Young-diagram inequalities for the SU(4) J₁–J₂–J₃ chain

For each n ∈ ℤ, the site aₙ has four states (colours), P swaps two sites, and

H = Σₙ [P(aₙ, aₙ₊₁) + P(aₙ, aₙ₊₂) + 2 P(aₙ, aₙ₊₃)].

Bound the ground-state energy per site, e, in exact rationals.

Bounds are rounded outwards (lower ones down, upper ones up), but values after ≈ are rounded to the nearest. The gap and percentages come from the printed bounds.

Averaged over n, let x = ⟨P(aₙ, aₙ₊₁)⟩, y = ⟨P(aₙ, aₙ₊₂)⟩ and z = ⟨P(aₙ, aₙ₊₃)⟩, so that e = x + y + 2z. A block here is two groups of sites, with one coupling inside each and one between them. The sum P(A) of all swaps in a group equals Σ(column − row) over the boxes of its Young diagram, which has at most four rows and is written by row lengths. The swaps across are P(A; B) = P(A ∪ B) − P(A) − P(B), and α⊗β → γ gives the diagrams of A, B and A ∪ B. A block's lowest level is a linear inequality on the means, and a linear program combines these.

Single bonds give x ≥ −1, y ≥ −1 and z ≥ −1, so e ≥ −1 − 1 − 2 = −4. Such blocks of three or four gain nothing in x, y and z alone.

Blocks of five sites:
- 3P(a₂, a₃, a₄; a₁, a₅) + P(a₂, a₃, a₄) is least for [111]⊗[2] → [2111], at 3(−5 + 3 − 1) + (−3) = −12, tied with [21]⊗[11] → [2111], so 8x + 7y + 6z ≥ −12 (the last optimum had −21).
- 2P(a₁, a₂, a₆; a₃, a₄) − P(a₃, a₄) is least for [111]⊗[2] → [2111], at 2(−5 + 3 − 1) − 1 = −7, tied with [21]⊗[11] → [2111] and [21]⊗[2] → [221], so x + 6y + 4z ≥ −7 (was −11).
Then e = (5/41)(8x + 7y + 6z) + (1/41)(x + 6y + 4z) + (48/41)z ≥ −60/41 − 7/41 − 48/41 = −115/41 ≈ −2.8049. An optimal point is x = −15/41, y = −18/41, z = −1.

Blocks of six sites:
- P(a₁, a₂, a₅, a₆; a₃, a₄) is least for [211]⊗[2] → [2211], at −5 + 2 − 1 = −4, tied with [22]⊗[11] → [2211], [22]⊗[2] → [222] and [31]⊗[11] → [3111], so x + 2y + z ≥ −2 (was −92/41).
- P(a₁, a₂, a₃, a₅, a₇; a₄) is least for [221]⊗[1] → [2211], at −5 + 2 = −3, tied with [311]⊗[1] → [3111], so 2x + y + 2z ≥ −3 (was −130/41).
Then e = (1/3)(x + 2y + z) + (1/3)(2x + y + 2z) + z ≥ −2/3 − 1 − 1 = −8/3 ≈ −2.6667. An optimal point is x = −1/3, y = −1/3, z = −1.

Bring in the uncoupled p = ⟨P(aₙ, aₙ₊₆)⟩, which must cancel in the end:
- P(a₂, a₃, a₄, a₇; a₁, a₅) is least for [211]⊗[2] → [2211], at −5 + 2 − 1 = −4, tied with [22]⊗[11] → [2211], [22]⊗[2] → [222] and [31]⊗[11] → [3111], so 2x + 3y + 2z + p ≥ −4.
- 2P(a₁, a₇; a₄) − P(a₁, a₇) is least for [11]⊗[1] → [111], at 2(−3 + 1) − (−1) = −3, tied with [2]⊗[1] → [21], so 4z − p ≥ −3.
Then e = (1/4)(2x + y + 2z) + (1/4)(2x + 3y + 2z + p) + (1/4)(4z − p) ≥ −3/4 − 1 − 3/4 = −5/2 = −2.5. An optimal point is x = −1/2, y = −1/3, z = −5/6, p = −1/3.

Bring in the uncoupled q = ⟨P(aₙ, aₙ₊₄)⟩ and r = ⟨P(aₙ, aₙ₊₅)⟩, which must cancel in the end:
- 3P(a₁, a₃, a₇; a₄) − P(a₁, a₃, a₇) is least for [111]⊗[1] → [1111], at 3(−6 + 3) − (−3) = −6, tied with [21]⊗[1] → [211] and [3]⊗[1] → [31], so 3x − y + 6z − p − q ≥ −6.
- 4P(a₁, a₂, a₆, a₇; a₄) − P(a₁, a₂, a₆, a₇) is least for [211]⊗[1] → [2111], at 4(−5 + 2) − (−2) = −10, tied with [31]⊗[1] → [311] and [4]⊗[1] → [41], so −2x + 8y + 8z − p − q − 2r ≥ −10.
- 2P(a₁, a₄, a₅; a₂, a₇) − P(a₂, a₇) is least for [111]⊗[2] → [2111], at 2(−5 + 3 − 1) − 1 = −7, tied with [21]⊗[11] → [2111] and [21]⊗[2] → [221], so 2x + 4y + 4z + 2p − r ≥ −7.
- 3P(a₁, a₅, a₆; a₂, a₃, a₄) + P(a₁, a₅, a₆) + 3P(a₂, a₃, a₄) is least for [21]⊗[111] → [2211], at 3(−5 − 0 + 3) + 0 + 3×(−3) = −15, tied with [21]⊗[21] → [2211] and [3]⊗[111] → [3111], so 13x + 12y + 9z + 4q + r ≥ −15.
Then e = (310/1223)(2x + 3y + 2z + p) + (91/1223)(3x − y + 6z − p − q) + (5/1223)(−2x + 8y + 8z − p − q − 2r) + (14/1223)(2x + 4y + 4z + 2p − r) + (24/1223)(13x + 12y + 9z + 4q + r) + (242/1223)(4z − p) ≥ −1240/1223 − 546/1223 − 50/1223 − 98/1223 − 360/1223 − 726/1223 = −3020/1223 ≈ −2.4693. An optimal point is x = −499/1223, y = −443/1223, z = −1039/1223, p = −487/1223, q = 537/1223, r = 661/1223.

All two-group blocks of up to six among seven consecutive sites, with 6 unknowns, stay at −3020/1223. The uncoupled p, q and r were picked with hindsight, by trying subsets of the means in this program's certificate.

From above, take products of antisymmetrized blocks. A swap is −1 inside one, and between blocks its mean is the chance of equal colours. Periods of 1, 2, 3 and 4 sites were searched.
- Single sites, repeated every four sites: give colour 1 to a₁, colour 2 to a₂, colour 3 to a₃ and colour 4 to a₄. Then x = 0, y = 0 and z = 0, so e ≤ 0.
- Pairs, repeated every four sites: antisymmetrize a₁a₄ in colours {1, 2} and a₃a₆ in colours {3, 4}. Then x = (2×0 + 2×1/2)/4 = 1/4, y = 0 and z = (−2×1 + 2×0)/4 = −1/2, so e ≤ −3/4 = −0.75.
- Up to four sites, repeated every four sites: antisymmetrize a₁a₂a₃a₄ in a singlet. Then x = (−3×1 + 1/4)/4 = −11/16, y = (−2×1 + 2×1/4)/4 = −3/8 and z = (−1 + 3×1/4)/4 = −1/16, so e ≤ −19/16 = −1.1875.

Numerically, weighted clusters of 8 sites certify e ≥ −2.208 (5 s), and a matrix-product state of bond dimension 32 certifies e ≤ −1.467 (6 s). The gap between the rational bounds −3020/1223 and −19/16 is 1.28, about 52% of the best upper bound's depth below the infinite-temperature energy of 1.

The matrix-product state has x = −0.436, y = −0.341, z = −0.346, p = 0.228, q = 0.377 and r = 0.180 (uncertified).

With coupling J on the z bonds, e = x + y + Jz. Keep to coupled pairs. Other blocks then matter too:
- 2P(a₁, a₃; a₂) − P(a₁, a₃) is least for [11]⊗[1] → [111], at 2(−3 + 1) − (−1) = −3, tied with [2]⊗[1] → [21], so 4x − y ≥ −3.
- 2P(a₁, a₄; a₂) − P(a₁, a₄) is least for [11]⊗[1] → [111], at 2(−3 + 1) − (−1) = −3, tied with [2]⊗[1] → [21], so 2x + 2y − z ≥ −3.
- 2P(a₁, a₃, a₅; a₂, a₄) − P(a₂, a₄) is least for [111]⊗[2] → [2111], at 2(−5 + 3 − 1) − 1 = −7, tied with [21]⊗[11] → [2111] and [21]⊗[2] → [221], so 8x − y + 4z ≥ −7.

J | optimal x, y, z | e ≥
0 to 5/9 | −17/19, −11/19, 1/19 | −28/19 + (1/19)J
5/9 to 13/17 | −7/8, −1/2, −1/8 | −11/8 − (1/8)J
13/17 to 1 | −1/2, −1/3, −5/6 | −5/6 − (5/6)J
1 to 4 | −1/3, −1/3, −1 | −2/3 − J